Interstitial ordering on the tetragonal lattice of chains, with V₁, V₂, V₃, V₃′ and V₅

The infinite tetragonal lattice of chains consists of the integer points (x, y, z), with metric R² = 3x² + 3y² + z². Each site has an occupation n = 0 or 1, and H = Σ V nᵢnⱼ, counting each pair once, with couplings labelled by symmetry class. The particles model guest atoms in the parallel tunnels of a framework, ignoring any lower symmetry of the host.

class | R² | example | pairs per site
1 | 1 | (0,0,0) to (0,0,1) | 1
2 | 3 | (0,0,0) to (1,0,0) | 2
3 | 4 | (0,0,0) to (1,0,1), Δz = ±1 | 4
3′ | 4 | (0,0,0) to (0,0,2), Δz = ±2 | 1
5 | 7 | (0,0,0) to (1,0,2), Δz = ±2 | 4

Bound the least energy per site E₀ at each filling θ from 0 to 1/2, for (V₁, V₂, V₃, V₃′, V₅) = (12, −1, 1, 3, −1), (3, 1, 1, 1, 1), (10, 3, 1, 3, 2), (8, 2, 1, 2, 1), (6, 6, 3, 4, 4) and (12, 4, 4, 6, 1).

With spatial averages θ = ⟨n⟩ and P = ⟨nᵢnⱼ⟩, the energy per site is E = V₁P₁ + 2V₂P₂ + 4V₃P₃ + V₃′P₃′ + 4V₅P₅. An inequality that holds in every state of a small cluster can be averaged over all the cluster's symmetry images. That makes it a linear constraint on these moments in any configuration, periodic or not. Below, a, b, c, … are the values on a cluster's sites, in order, and brackets give the classes of their pairs. Coexisting domains of two structures attain the chord between their points (θ, E). Kanamori's method proves a chord to be E₀ by writing E minus the chord as a sum of nonnegative terms.

For (12, −1, 1, 3, −1), E = 12P₁ − 2P₂ + 4P₃ + 3P₃′ − 4P₅. A search of periodic cells suggests these structures, with moments (θ, P₁, P₂, P₃, P₃′, P₅):
I: the empty lattice; (0, 0, 0, 0, 0, 0); E = 0
II: particles only where 2x + 2y + z ≡ 0 mod 4 (4-site cell); (1/4, 0, 0, 0, 0, 1/4); E = −1
III: particles only where z ≡ 0 mod 2 (2-site cell); (1/2, 0, 1/2, 0, 1/2, 1/2); E = −3/2

On the pair a (0,0,0), b (1,0,2) [in class 5], L₁ = ⟨b(1−a)⟩ = θ − P₅ ≥ 0.
On the right triangle a (0,0,0), b (1,0,0), c (0,0,2) [ab in class 2; ac in 3′; bc in 5], the integer N = a−b+c has ⟨N⟩ = θ and ⟨N²⟩ = 3θ − 2P₂ + 2P₃′ − 2P₅, so N(N−1) ≥ 0 gives L₂ = θ − P₂ + P₃′ − P₅ ≥ 0.
Chord I–II is exact, as E + 4θ = 2L₁ + 2L₂ + 12P₁ + 4P₃ + P₃′ ≥ 0.
On a (0,0,−1), b (0,0,0), c (1,0,0), d (0,0,1) [ab, bd in 1; bc in 2; ac, cd in 3; ad in 3′], N = a+b+c+d has ⟨N⟩ = 4θ and ⟨N²⟩ = 4θ + 4P₁ + 2P₂ + 4P₃ + 2P₃′, so (N−1)(N−2) ≥ 0 gives L₃ = 1 − 4θ + 2P₁ + P₂ + 2P₃ + P₃′ ≥ 0.
Chord II–III is exact, as E − (−2θ − 1/2) = (3/2)L₁ + (5/2)L₂ + (1/2)L₃ + 11P₁ + 3P₃ ≥ 0.

So at chemical potential μ the ground state has θ = 1/4 for −4 < μ < −2. A linear program at fixed θ also bounds E₀, starting from the range that the one-site moment leaves each term alone (Fréchet's inequalities). The table gives its bound at the θ of II and III as larger clusters are admitted, and the worst gap there, relative to the 19/4 by which III beats a random arrangement with the same θ, which has E = 13/4.

θ | 1/4 | 1/2 | gap
each term alone (Fréchet) | −3/2 | −3 | 32%
plus L on ≤ 3 sites | −1 | −2 | 11%
plus L on ≤ 4 sites | −1 | −3/2 | 0

For (3, 1, 1, 1, 1), E = 3P₁ + 2P₂ + 4P₃ + P₃′ + 4P₅. The candidates are:
I: θ = 0, E = 0
IV: particles only where 3x + 3y + z ≡ 0 mod 6 (6-site cell); (1/6, 0, 0, 0, 0, 0); E = 0
V: particles only at (0,0,0), with periods (0,0,2), (1,1,0), (1,−1,0) (4-site cell); (1/4, 0, 0, 0, 1/4, 0); E = 1/4
VI: particles only where z ≡ 0 mod 3 (3-site cell); (1/3, 0, 1/3, 0, 0, 0); E = 2/3
VII: particles only where x + y ≡ 0 mod 2 (2-site cell); (1/2, 1/2, 0, 0, 1/2, 0); E = 2

Chord I–IV is exact, as E = 3P₁ + 2P₂ + 4P₃ + P₃′ + 4P₅ ≥ 0.
On a (0,0,0), b (1,0,0), c (0,0,1), d (1,0,1), e (0,0,2), f (1,0,2) [ac, bd, ce, df in 1; ab, cd, ef in 2; ad, bc, cf, de in 3; ae, bf in 3′; af, be in 5], N = a+b+c+d+e+f has ⟨N⟩ = 6θ and ⟨N²⟩ = 6θ + 8P₁ + 6P₂ + 8P₃ + 4P₃′ + 4P₅, so (N−1)(N−2) ≥ 0 gives L₄ = 1 − 6θ + 4P₁ + 3P₂ + 4P₃ + 2P₃′ + 2P₅ ≥ 0.
Chord IV–V is exact, as E − (3θ − 1/2) = (1/2)L₄ + P₁ + (1/2)P₂ + 2P₃ + 3P₅ ≥ 0.
On the parallelogram a (0,0,−1), b (0,0,0), c (1,0,0), d (1,0,1) [ab, cd in 1; bc in 2; ac, bd in 3; ad in 5], N = a+b+c+d has ⟨N⟩ = 4θ and ⟨N²⟩ = 4θ + 4P₁ + 2P₂ + 4P₃ + 2P₅, so (N−1)(N−2) ≥ 0 gives L₅ = 1 − 4θ + 2P₁ + P₂ + 2P₃ + P₅ ≥ 0.
Chord V–VI is exact, as E − (5θ − 1) = (1/2)L₄ + (1/2)L₅ + P₃ + (5/2)P₅ ≥ 0.
On a (0,0,0), b (1,0,0), c (0,0,1), d (1,0,2) [ac in 1; ab in 2; bc, cd in 3; bd in 3′; ad in 5], N = a+b+c+d has ⟨N⟩ = 4θ and ⟨N²⟩ = 4θ + 2P₁ + 2P₂ + 4P₃ + 2P₃′ + 2P₅, so (N−1)(N−2) ≥ 0 gives L₆ = 1 − 4θ + P₁ + P₂ + 2P₃ + P₃′ + P₅ ≥ 0.
Chord VI–VII is exact, as E − (8θ − 2) = L₅ + L₆ + 2P₅ ≥ 0.
So θ = 1/6 for 0 < μ < 3, θ = 1/4 for 3 < μ < 5 and θ = 1/3 for 5 < μ < 8. At θ = 1/2 the linear program's bound, with Fréchet's inequalities always kept, drops from 2 to 3/2 without L₅ and 3/2 without L₆. No other single L matters there.

For (10, 3, 1, 3, 2), E = 10P₁ + 6P₂ + 4P₃ + 3P₃′ + 8P₅. The candidates are:
I: θ = 0, E = 0
IV: θ = 1/6, E = 0
VIII: particles only where x + y − z ≡ 0 mod 4 (4-site cell); (1/4, 0, 0, 1/8, 0, 0); E = 1/2
IX: particles only where 3x + 3y + z ≡ 0, 2 mod 6 (6-site cell); (1/3, 0, 0, 1/6, 1/6, 0); E = 7/6
X: particles only where x + y + z ≡ 0 mod 2 (2-site cell); (1/2, 0, 0, 1/2, 1/2, 0); E = 7/2

Chord I–IV is exact, as E = 10P₁ + 6P₂ + 4P₃ + 3P₃′ + 8P₅ ≥ 0.
Chord IV–VIII is exact, as E − (6θ − 1) = L₄ + 6P₁ + 3P₂ + P₃′ + 6P₅ ≥ 0.
On the rectangle a (0,0,0), b (1,0,0), c (0,0,2), d (1,0,2) [ab, cd in 2; ac, bd in 3′; ad, bc in 5], N = a+b+c+d has ⟨N⟩ = 4θ and ⟨N²⟩ = 4θ + 4P₂ + 4P₃′ + 4P₅, so (N−1)(N−2) ≥ 0 gives L₇ = 1 − 4θ + 2P₂ + 2P₃′ + 2P₅ ≥ 0.
Chord VIII–IX is exact, as E − (8θ − 3/2) = L₄ + (1/2)L₇ + 6P₁ + 2P₂ + 5P₅ ≥ 0.
Chord IX–X is exact, as E − (14θ − 7/2) = 2L₅ + (3/2)L₇ + 6P₁ + P₂ + 3P₅ ≥ 0.
So θ = 1/6 for 0 < μ < 6, θ = 1/4 for 6 < μ < 8 and θ = 1/3 for 8 < μ < 14. At θ = 1/2 the linear program's bound drops from 7/2 to 5/2 without L₅ and 2 without L₇. No other single L matters there.

For (8, 2, 1, 2, 1), E = 8P₁ + 4P₂ + 4P₃ + 2P₃′ + 4P₅. The candidates are:
I: θ = 0, E = 0
IV: θ = 1/6, E = 0
IX: θ = 1/3, E = 1
X: θ = 1/2, E = 3

Chord I–IV is exact, as E = 8P₁ + 4P₂ + 4P₃ + 2P₃′ + 4P₅ ≥ 0.
Chord IV–IX is exact, as E − (6θ − 1) = L₄ + 4P₁ + P₂ + 2P₅ ≥ 0.
Chord IX–X is exact, as E − (12θ − 3) = 2L₅ + L₇ + 4P₁ ≥ 0.
So θ = 1/6 for 0 < μ < 6 and θ = 1/3 for 6 < μ < 12. At θ = 1/2 the linear program's bound drops from 3 to 2 without L₅ and 2 without L₇. No other single L matters there.

For (6, 6, 3, 4, 4), E = 6P₁ + 12P₂ + 12P₃ + 4P₃′ + 16P₅. The candidates are:
I: θ = 0, E = 0
IV: θ = 1/6, E = 0
XI: particles only where 4x + 4y + z ≡ 0, 1 mod 8 (8-site cell); (1/4, 1/8, 0, 0, 0, 0); E = 3/4
XII: particles only where 3x + 3y + 2z ≡ 0, 2 mod 6 (6-site cell); (1/3, 1/6, 0, 0, 1/6, 0); E = 5/3
VII: θ = 1/2, E = 5

Chord I–IV is exact, as E = 6P₁ + 12P₂ + 12P₃ + 4P₃′ + 16P₅ ≥ 0.
Chord IV–XI is exact, as E − (9θ − 3/2) = (3/2)L₄ + (15/2)P₂ + 6P₃ + P₃′ + 13P₅ ≥ 0.
Chord XI–XII is exact, as E − (11θ − 2) = (3/2)L₄ + (1/2)L₇ + (13/2)P₂ + 6P₃ + 12P₅ ≥ 0.
Chord XII–VII is exact, as E − (20θ − 5) = 3L₅ + 2L₇ + 5P₂ + 6P₃ + 9P₅ ≥ 0.
So θ = 1/6 for 0 < μ < 9, θ = 1/4 for 9 < μ < 11 and θ = 1/3 for 11 < μ < 20.

For (12, 4, 4, 6, 1), E = 12P₁ + 8P₂ + 16P₃ + 6P₃′ + 4P₅. The candidates are:
I: θ = 0, E = 0
IV: θ = 1/6, E = 0
II: θ = 1/4, E = 1
VI: θ = 1/3, E = 8/3
XIII: particles only where 5x + 5y + z ≡ 0, 1, 3, 8 mod 10 (10-site cell); (2/5, 1/10, 1/5, 0, 1/5, 1/5); E = 24/5
III: θ = 1/2, E = 9

Chord I–IV is exact, as E = 12P₁ + 8P₂ + 16P₃ + 6P₃′ + 4P₅ ≥ 0.
Chord IV–II is exact, as E − (12θ − 2) = 2L₄ + 4P₁ + 2P₂ + 8P₃ + 2P₃′ ≥ 0.
Chord II–VI is exact, as E − (20θ − 4) = 2L₃ + 2L₄ + 4P₃ ≥ 0.
On the sites of L₄, N = a+b+c+d+e+f has ⟨N⟩ = 6θ and ⟨N²⟩ = 6θ + 8P₁ + 6P₂ + 8P₃ + 4P₃′ + 4P₅, so (N−2)(N−3) ≥ 0 gives L₈ = 3 − 12θ + 4P₁ + 3P₂ + 4P₃ + 2P₃′ + 2P₅ ≥ 0.
Chord VI–XIII is exact, as E − (32θ − 8) = 2L₃ + 2L₈ + 4P₃ ≥ 0.
On (0,0,0), (1,0,1), (0,0,2) [ab, bc in 3; ac in 3′], (a+b+c−1)(a+b+c−2) ≥ 0 gives L₉ = 1 − 3θ + 2P₃ + P₃′ ≥ 0.
On (0,0,0), (0,0,1), (1,0,2) [ab in 1; bc in 3; ac in 5], (a+b+c−1)(a+b+c−2) ≥ 0 gives L₁₀ = 1 − 3θ + P₁ + P₃ + P₅ ≥ 0.
On (0,0,0), (0,0,1), (0,0,2) [ab, bc in 1; ac in 3′], (a+b+c−1)(a+b+c−2) ≥ 0 gives L₁₁ = 1 − 3θ + 2P₁ + P₃′ ≥ 0.
On a (0,0,0), b (1,0,0), c (0,0,1), d (1,0,1), e (0,0,2) [ac, bd, ce in 1; ab, cd in 2; ad, bc, de in 3; ae in 3′; be in 5], N = a+b+c+d+e has ⟨N⟩ = 5θ and ⟨N²⟩ = 5θ + 6P₁ + 4P₂ + 6P₃ + 2P₃′ + 2P₅, so (N−2)(N−3) ≥ 0 gives L₁₂ = 3 − 10θ + 3P₁ + 2P₂ + 3P₃ + P₃′ + P₅ ≥ 0.
On a (0,0,−1), b (1,0,−1), c (0,0,0), d (1,0,0), e (0,0,1), f (1,0,1), g (0,0,2), k (1,0,2), l (0,0,3), m (1,0,3), add these lines, whose means follow the arrows:
  −3(a + b + l + m) − 7(c + d + g + k) − 9(e + f) → −58θ
  3(ce + df + eg + fk) + 2(ac + bd + gl + km) → 20P₁
  4(cd + ef + gk) + ab + lm → 14P₂
  3(cf + de + ek + fg) + 2(ad + bc + gm + kl) → 20P₃
  ae + bf + cg + dk + el + fm → 6P₃′
  af + be + ck + dg + em + fl → 6P₅
Over 2¹⁰ states the least sum is −16, so L₁₃ = 8 − 29θ + 10P₁ + 7P₂ + 10P₃ + 3P₃′ + 3P₅ ≥ 0.
Chord XIII–III is not proved: E − (42θ − 182/15) = (4/15)L₈ + (32/15)L₉ + (4/15)L₁₀ + (2/15)L₁₁ + (4/5)L₁₂ + (4/5)L₁₃ ≥ 0 falls 2/15 short, at moments (7/15, 1/10, 1/3, 1/10, 1/5, 1/5) for which no structure was found.
So θ = 1/6 for 0 < μ < 12, θ = 1/4 for 12 < μ < 20 and θ = 1/3 for 20 < μ < 32. This leaves out the structures next to an unproved chord. At θ = 2/5 the linear program's bound drops from 24/5 to 214/45 without L₃ and 14/3 without L₈. No other single L matters there.

The searches whose results were kept took 0.3 s, with candidate clusters and inequalities already listed.